Density-matrix conditions for a 10-site piece of the square lattice in the Hubbard model

The sites, with one orbital each, lie on a square grid:

 1   2   3   4
 5   6   7   8
     9  10

The 13 nearest-neighbour bonds are 1–2–3–4, 5–6–7–8, 9–10, 1–5, 2–6, 3–7, 4–8, 6–9 and 7–10. The Hamiltonian is H = −t Σ hᵢⱼ + U Σ nᵢ↑nᵢ↓, where hᵢⱼ = Σσ (c†ᵢσ cⱼσ + h.c.) hops along a bond. Here t = 1 and U = 4, so energies are in units of t.

We bound E₀, the lowest energy of this finite lattice model with eight electrons and any spin, by minimizing ⟨H⟩ under conditions that every two-electron density matrix obeys. The dual solutions are verified in interval arithmetic.

Bounds are rounded outwards (lower ones down, upper ones up). Gaps, gains and their percentages come from the printed numbers.

The one-electron levels are ±2.845, ±1.676, ±1.374, ±0.458 and 0 (twice), so eight free electrons close a shell below a gap of 0.458. The best determinant found, which breaks spin symmetry with |n↑ − n↓| up to 0.74, gives E₀ ≤ −7.151 and a Lanczos vector of spin 0 over 44,100 determinants gives E₀ ≤ −8.321, a correlation energy of 1.170.

Averaged over spin rotations and the symmetry (1↔4, 2↔3, 5↔8, 6↔7, 9↔10), the one- and two-electron density matrices have 1355 distinct entries, which fix ⟨H⟩ and are tied by ⟨Σnᵢ⟩ = 8 and ⟨c†c(Σnᵢ − 8)⟩ = 0. Condition D asks for ⟨A†A⟩ ≥ 0 for every combination A of products cc, which gives blocks of 55 singlet and 45 triplet pairs. Alone, it lets all 28 electron pairs take the ground state of two electrons with the one-body terms divided by 7. That energy is at least −0.7264 for a singlet and −0.6459 for a triplet, so E₀ ≥ 28×(−0.7264) = −20.3392. This puts 7.11 electrons in one orbital.

Q does the same for c†c†, and G for c†c less a constant, with 100 charge and 100 spin operators. T1 and T2 ask for ⟨A†A + AA†⟩ ≥ 0 with A made of ccc or of c†cc, in which three-electron terms cancel. Here their terms lie on at most two sites or on one of the 24 connected triples. Symmetry splits the blocks further.

conditions | largest block | seconds | E₀ ≥ | gap/correlation energy
DQ | 30 | 1.2 | −10.668 | 201%
DG | 50 | 2.1 | −9.252 | 80%
DQG | 50 | 2.6 | −9.121 | 68%
DQG + T1 | 69 | 5.0 | −8.957 | 54%
DQG + T2 terms within a bond | 50 | 4.4 | −9.121 | 68%
DQG + T2 terms on any two sites | 140 | 4.6 | −9.011 | 59%
DQG + T1 + T2 | 212 | 12 | −8.762 | 38%

The optima found violate the missing conditions by these lowest eigenvalues, for A with a unit vector of coefficients over distinct products of spin orbitals.

optimum | Q (singlet, triplet) | G (charge, spin) | T1 (spin ½, 3/2) | T2 (spin ½, 3/2)
D | −2.8, −2.8 | −4.5, −21 | −2.7, −2.3 | −14, −14
DQ | imposed | −0.28, −0.42 | −0.085, −0.036 | −0.38, −0.38
DG | −0.054, −0.0027 | imposed | −0.053, −0.0020 | −0.063, −0.021
DQG | imposed | imposed | −0.029, −0.00092 | −0.040, −0.025
DQG + T1 | imposed | imposed | imposed | −0.027, −0.022

A most violated T2 operator at the DQG optimum has 1%, 68% and 31% of its weight on one, two and three sites. Of the 0.359 that T1 and T2 gain together, T1 alone brings 46% and T2 within bonds 0%. Taking one block out of DQG lowers its unrounded bound by 0.691 for D's singlets, 0.401 for G's spin block, 0.131 for Q's singlets, 0.071 for G's charge block and 0.018 for D's triplets, and by under 0.001 for Q's triplets. Some of the uncertified optimal moments compare with the symmetry-averaged trial state's as follows.

moment | DQ | DQG | all five | trial state
⟨n₁⟩ | 0.787 | 0.798 | 0.803 | 0.821
⟨n₂⟩ | 0.839 | 0.816 | 0.817 | 0.903
⟨n₅⟩ | 0.825 | 0.821 | 0.828 | 0.891
⟨n₆⟩ | 0.768 | 0.770 | 0.761 | 0.668
⟨n₉⟩ | 0.781 | 0.794 | 0.791 | 0.716
⟨n₁↑n₁↓⟩ | 0.011 | 0.032 | 0.041 | 0.050
⟨n₂↑n₂↓⟩ | 0.022 | 0.047 | 0.063 | 0.093
⟨n₅↑n₅↓⟩ | 0.016 | 0.034 | 0.046 | 0.072
⟨n₆↑n₆↓⟩ | 0.011 | 0.041 | 0.057 | 0.055
⟨n₉↑n₉↓⟩ | 0.010 | 0.032 | 0.041 | 0.045
⟨h₁₂⟩ | 0.856 | 0.840 | 0.834 | 0.584
⟨h₁₅⟩ | 1.095 | 0.965 | 0.939 | 1.158
⟨h₂₃⟩ | 1.047 | 0.924 | 0.981 | 1.074
⟨h₂₆⟩ | 0.585 | 0.633 | 0.655 | 0.753
⟨h₅₆⟩ | 0.860 | 0.796 | 0.821 | 0.706
⟨S₁·S₂⟩ | −0.301 | −0.190 | −0.178 | −0.088
⟨S₁·S₅⟩ | −0.491 | −0.261 | −0.246 | −0.369
⟨S₂·S₃⟩ | −0.422 | −0.181 | −0.201 | −0.306
⟨S₂·S₆⟩ | −0.128 | −0.095 | −0.096 | −0.095
natural occupation 3 | 1.900 | 1.776 | 1.773 | 1.790
natural occupation 4 | 1.315 | 1.109 | 1.137 | 1.632
natural occupation 5 | 0.315 | 0.438 | 0.434 | 0.332
natural occupation 6 | 0.291 | 0.431 | 0.434 | 0.184

As U varies, the first three rungs give these lower bounds.

U | best determinant | trial spin | E₀ ≤ | DQ | DG | DQG | last gap/correlation energy
−4 | −20.875 | 0 | −22.128 | −113.385 | −22.695 | −22.613 | 39%
1 | −11.045 | 0 | −11.197 | −11.630 | −11.262 | −11.244 | 31%
2 | −9.410 | 0 | −9.989 | −11.112 | −10.284 | −10.214 | 39%
4 | −7.151 | 0 | −8.321 | −10.668 | −9.252 | −9.121 | 68%
8 | −5.232 | 0 | −6.734 | −10.339 | −8.463 | −8.220 | 99%
16 | −4.643 | 0 | −5.649 | −10.126 | −8.007 | −7.658 | 200%